Weighted clusters for the spin-1/2 Heisenberg model on a 1/8-depleted body-centred cubic lattice

Spins 1/2 sit on an infinite body-centred cubic lattice with 1/8 of its sites removed. Its 3D cell has seven sites (A1 to A3, B1 to B4), and B1(0,1,0) is B1 shifted by (0,1,0) cells. Each cell's 24 bonds are equivalent, with J = 1: A1–B1, A1–B1(0,1,0), A1–B2, A1–B2(1,0,0), A1–B3, A1–B3(0,0,−1), A1–B4(0,0,−1), A1–B4(1,1,0), A2–B1(−1,0,0), A2–B1(0,1,1), A2–B2, A2–B2(0,0,1), A2–B3, A2–B3(−1,0,0), A2–B4, A2–B4(0,1,0), A3–B1, A3–B1(−1,0,0), A3–B2, A3–B2(0,−1,0), A3–B3, A3–B3(−1,−1,−1), A3–B4, A3–B4(0,0,−1).
H = Σ J Sᵢ·Sⱼ counts each bond once, with ħ = 1. Bound the ground-state energy per site, e.

Bounds are rounded outwards (lower ones down, upper ones up), and a tiny safety margin can shift even round values. Gaps and percentages come from the printed numbers.

Let c be the mean of ⟨S·S⟩ over the bonds. Then e = (24/7)c. Adding angular momenta shows 8c ≥ −5/2 on an eight-arm star. Multiplying by 3/7 gives e ≥ −1.0715.

Any state bounds e from above. These repeat a unit along the given cell vectors, perhaps with commuting or disjoint gates on top, so that interval arithmetic can evaluate them on the infinite lattice.
optimized unit | repeated by | e ≤
seven unentangled spins | (1,0,0) (0,1,0) (0,0,1) | −0.8571
seven spins with 24 commuting gates exp(−iθSᶻSᶻ), one a bond, in local axes | (1,0,0) (0,1,0) (0,0,1) | −0.9879
one 14-site cluster | (1,1,2) (1,0,0) (0,1,0) | −0.9291
one 14-site cluster joined by two 4-site and two 3-site gates | (1,1,2) (1,0,0) (0,1,0) | −0.9669

For Anderson's cluster bound, spread one cell's total coupling, 24 for c, over the matching terms in a cluster, to make an operator W. Averaged over its symmetry copies, ⟨W⟩ = 7e in the ground state, so e ≥ λ/7 for its lowest eigenvalue λ. The weights can be tuned, and other terms added with weights that cancel over equivalent places, since neither changes that average. These are six of 50 clusters tried with tuned weights, each the best trade-off of bound and simplicity in its size range, except V, picked as a weaker contrast:
I, A1 with four of its eight neighbours: A1, B2, B4(1,1,0), B2(1,0,0), B4(0,0,−1)
II, A1 with seven of its eight neighbours: A1, B1, B2, B4(1,1,0), B1(0,1,0), B2(1,0,0), B4(0,0,−1), B3(0,0,−1)
III, A1 with its eight neighbours: A1, B1, B2, B3, B1(0,1,0), B2(1,0,0), B3(0,0,−1), B4(0,0,−1), B4(1,1,0)
IV, A1 with its eight neighbours and four further sites: A1, B1, B2, B3, B1(0,1,0), B2(1,0,0), B3(0,0,−1), B4(0,0,−1), B4(1,1,0), A3, A2(1,0,0), A2(0,0,−1), A3(1,1,0)
V, B1 with its six neighbours and six further sites: B1, A1, A3, A1(0,−1,0), A2(1,0,0), A3(1,0,0), A2(0,−1,−1), B3, B2(1,0,0), B2(0,−1,0), B4(1,0,0), B4(0,0,−1), B3(0,−1,−1)
VI, a square with ten of its 18 neighbours and two further sites: A1, B1, A3, B2, B3, B4(0,0,−1), B1(−1,0,0), B1(0,1,0), B2(1,0,0), B2(0,−1,0), A1(−1,−1,0), A3(1,1,0), B4, B3(0,0,−1), B4(1,1,0), B3(−1,−1,−1)

The table has certified lower bounds on e, with the number of free weights in brackets. The gap is from a row's best bound to the best trial state's energy, relative to that energy's magnitude, 0.9879.
cluster | sites | bonds | equal weights | tuned weights | added pair terms | added four-site terms | gap | seconds
I | 5 | 4 | −1.2858 | none free | none free | none free | 30% | <0.1
II | 8 | 7 | −1.1021 | −1.1021 (4) | −1.1021 (13) | −1.1021 (89) | 12% | 0.4
III | 9 | 8 | −1.0715 | none free | −1.0715 (1) | −1.0715 (2) | 8.5% | 0.2
IV | 13 | 24 | −1.1727 | −1.0715 (1) | −1.0715 (2) | −1.0715 (8) | 8.5% | 0.7
V | 13 | 24 | −1.2209 | −1.1408 (2) | none free | −1.1408 (6) | 15% | 0.9
VI | 16 | 24 | −1.1269 | −1.0656 (2) | −1.0464 (9) | not run | 5.9% | 24
On VI, tuned weights close 44% of the gap from −1.1269 and added pair terms 14%. The 9 sites of III beat the 13 of V by 0.0693.

Number the sites of III from 1 to 9. Equal weights put 3 for c on 1–2, 1–3, 1–4, 1–5, 1–6, 1–7, 1–8, 1–9. For total Sᶻ = 3/2, 5/2, 7/2, 9/2, W's lowest levels are −7.5000, −7.5000, −7.5000, 6.0000, and no other sector goes below the least of them. Interval Cholesky factorization proves W ≥ −7.5001, so e ≥ −1.0715.

The best lower bound is the table's entry for VI with added pair terms, whose certificate isn't printed. So −1.0464 ≤ e ≤ −0.9879, which is 0.1308 to 0.1893 below the unentangled state's −0.8571. Quantum Monte Carlo on 1512 sites at temperature 1/40 gives an uncertified −1.0054 ± 0.0002, 70% of the way from the lower bound to the upper.